Temple and Schur bounds for Fe₄ as a cubane

Sites 1, 2 are Fe²⁺ (s = 2); sites 3, 4 are Fe³⁺ (s = 5/2). H = Σ J Sᵢ·Sⱼ over 6 bonds (model values, cm⁻¹):
J = 20 on 3–4
J = 10 on 1–3, 2–4
J = −4 on 1–4, 2–3
J = 2 on 1–2
Bound E(S), the lowest energy of total spin S, and find the ground state's spin.

Bounds are rounded outwards (lower ones down, upper ones up), and the squared elements w and the terms of Schur's sum are rounded up. Errors and differences come from the printed numbers.

With S(…) summing spins, H is H₀ = −4 S₁·S₄ − 4 S₂·S₃ + 10 S(1,4)·S(2,3) plus V = −8 S₁·S₂ + 10 S₃·S₄. If S(1,4) and S(2,3) have spins a and b, H₀ has Kambe's levels ε = −7 a(a+1) − 7 b(b+1) + 5 S(S+1) + 59. Piece by piece,
  −8 S₁·S₂ ≥ −8×2×2 = −32
  10 S₃·S₄ ≥ −10×(5/2)×(5/2 + 1) = −87.5
So V ≥ −32 − 87.5 = −119.5.

By Weyl, a sector's nth level is at least its nth ε − 119.5; ρ is this bound for n = 2. Its first Kambe state has ⟨H⟩ = η ≥ E, where each bond of V adds J × projection factors × the dot product of the groups it joins. V's squared elements w to other states follow from 6j symbols, and only nonzero ones are listed. Temple gives E ≥ η − Σw/(ρ − η) if η < ρ. The Schur complement gives E ≥ L if L < ρ and Σ w/(ε − 119.5 − L) ≤ η − L.

S = 0, 5 multiplets: (a, b) = (9/2, 9/2) at ε = −287.5, (7/2, 7/2) at −161.5, (5/2, 5/2) at −63.5, (3/2, 3/2) at 6.5, …
  η = −287.5 − 8×(4/9)×(4/9)×(−99/4) + 10×(5/9)×(5/9)×(−99/4) = −2923/9, between −324.77778 and −324.77777, and ρ = −281.
  To (7/2, 7/2) at −161.5: w = (−8 + 10)²×125/81 < 6.173
  Temple: E ≥ −324.77778 − 6.173/43.77777 ≥ −324.9188.
  Schur: L = −324.9184 works, as 6.173/43.9184 ≤ 0.14056 ≤ 0.14062.

S = 1, 13 multiplets: (a, b) = (9/2, 9/2) at ε = −277.5, (7/2, 9/2) at −214.5, (9/2, 7/2) at −214.5, (7/2, 7/2) at −151.5, …
  η = −277.5 − 8×(4/9)×(4/9)×(−95/4) + 10×(5/9)×(5/9)×(−95/4) = −25375/81, between −313.271605 and −313.2716049, and ρ = −334.
  To (7/2, 9/2) at −214.5: w = (−4×8 − 5×10)²×110/6561 < 112.733
  To (9/2, 7/2) at −214.5: w = (−4×8 − 5×10)²×110/6561 < 112.733
  To (7/2, 7/2) at −151.5: w = (−8 + 10)²×9625/6561 < 5.86801
  Temple fails, as η ≥ ρ.
  Schur: L = −341.8988 works, as 112.733/7.8988 + 112.733/7.8988 + 5.86801/70.8988 ≤ 14.272168 + 14.272168 + 0.082766 = 28.627102 ≤ 28.627195.

S = 2, 18 multiplets: (a, b) = (9/2, 9/2) at ε = −257.5, (7/2, 9/2) at −194.5, (9/2, 7/2) at −194.5, (5/2, 9/2) at −145.5, …
  η = −257.5 − 8×(4/9)×(4/9)×(−87/4) + 10×(5/9)×(5/9)×(−87/4) = −7837/27, between −290.2592593 and −290.2592592, and ρ = −314.
  To (7/2, 9/2) at −194.5: w = (−4×8 − 5×10)²×35/729 < 322.826
  To (9/2, 7/2) at −194.5: w = (−4×8 − 5×10)²×35/729 < 322.826
  To (7/2, 7/2) at −131.5: w = (−8 + 10)²×1925/1458 < 5.28121
  Temple fails, as η ≥ ρ.
  Schur: L = −330.1946 works, as 322.826/16.1946 + 322.826/16.1946 + 5.28121/79.1946 ≤ 19.9341756 + 19.9341756 + 0.0666865 = 39.9350377 ≤ 39.9353407.

S = 3, 20 multiplets: (a, b) = (9/2, 9/2) at ε = −227.5, (7/2, 9/2) at −164.5, (9/2, 7/2) at −164.5, (5/2, 9/2) at −115.5, …
  η = −227.5 − 8×(4/9)×(4/9)×(−75/4) + 10×(5/9)×(5/9)×(−75/4) = −6905/27, between −255.7407408 and −255.7407407, and ρ = −284.
  To (7/2, 9/2) at −164.5: w = (−4×8 − 5×10)²×65/729 < 599.534
  To (9/2, 7/2) at −164.5: w = (−4×8 − 5×10)²×65/729 < 599.534
  To (7/2, 7/2) at −101.5: w = (−8 + 10)²×1625/1458 < 4.45817
  Temple fails, as η ≥ ρ.
  Schur: L = −307.2859 works, as 599.534/23.2859 + 599.534/23.2859 + 4.45817/86.2859 ≤ 25.7466536 + 25.7466536 + 0.0516675 = 51.5449747 ≤ 51.5451592.

Diagonalization certifies −324.825125 ≤ E(0) ≤ −324.825124. Errors from that upper end, relative to η − E ≈ −324.77777 + 324.825124 = 0.047354, with Schur and Ritz keeping the lowest Kambe states exactly:
  Weyl: ≥ −407 (173533%)
  Temple: ≥ −324.9188 (198%)
  1 state: ≥ −324.9184 (197%), ≤ −324.77777 (100%)
  2 states: ≥ −324.825145 (0.044%), ≤ −324.825093 (0.065%)

For other spins Weyl gives E(4) ≥ −307 from (9/2, 9/2), E(5) ≥ −257 from (9/2, 9/2), E(6) ≥ −197 from (9/2, 9/2), and no less for the rest. That leaves S = 0, 1 and 2 open. With every sector diagonalized, E(0) ≤ −324.825124 and any other spin has E ≥ −316.61701, so 0 is lowest, by at least 8.208114 cm⁻¹.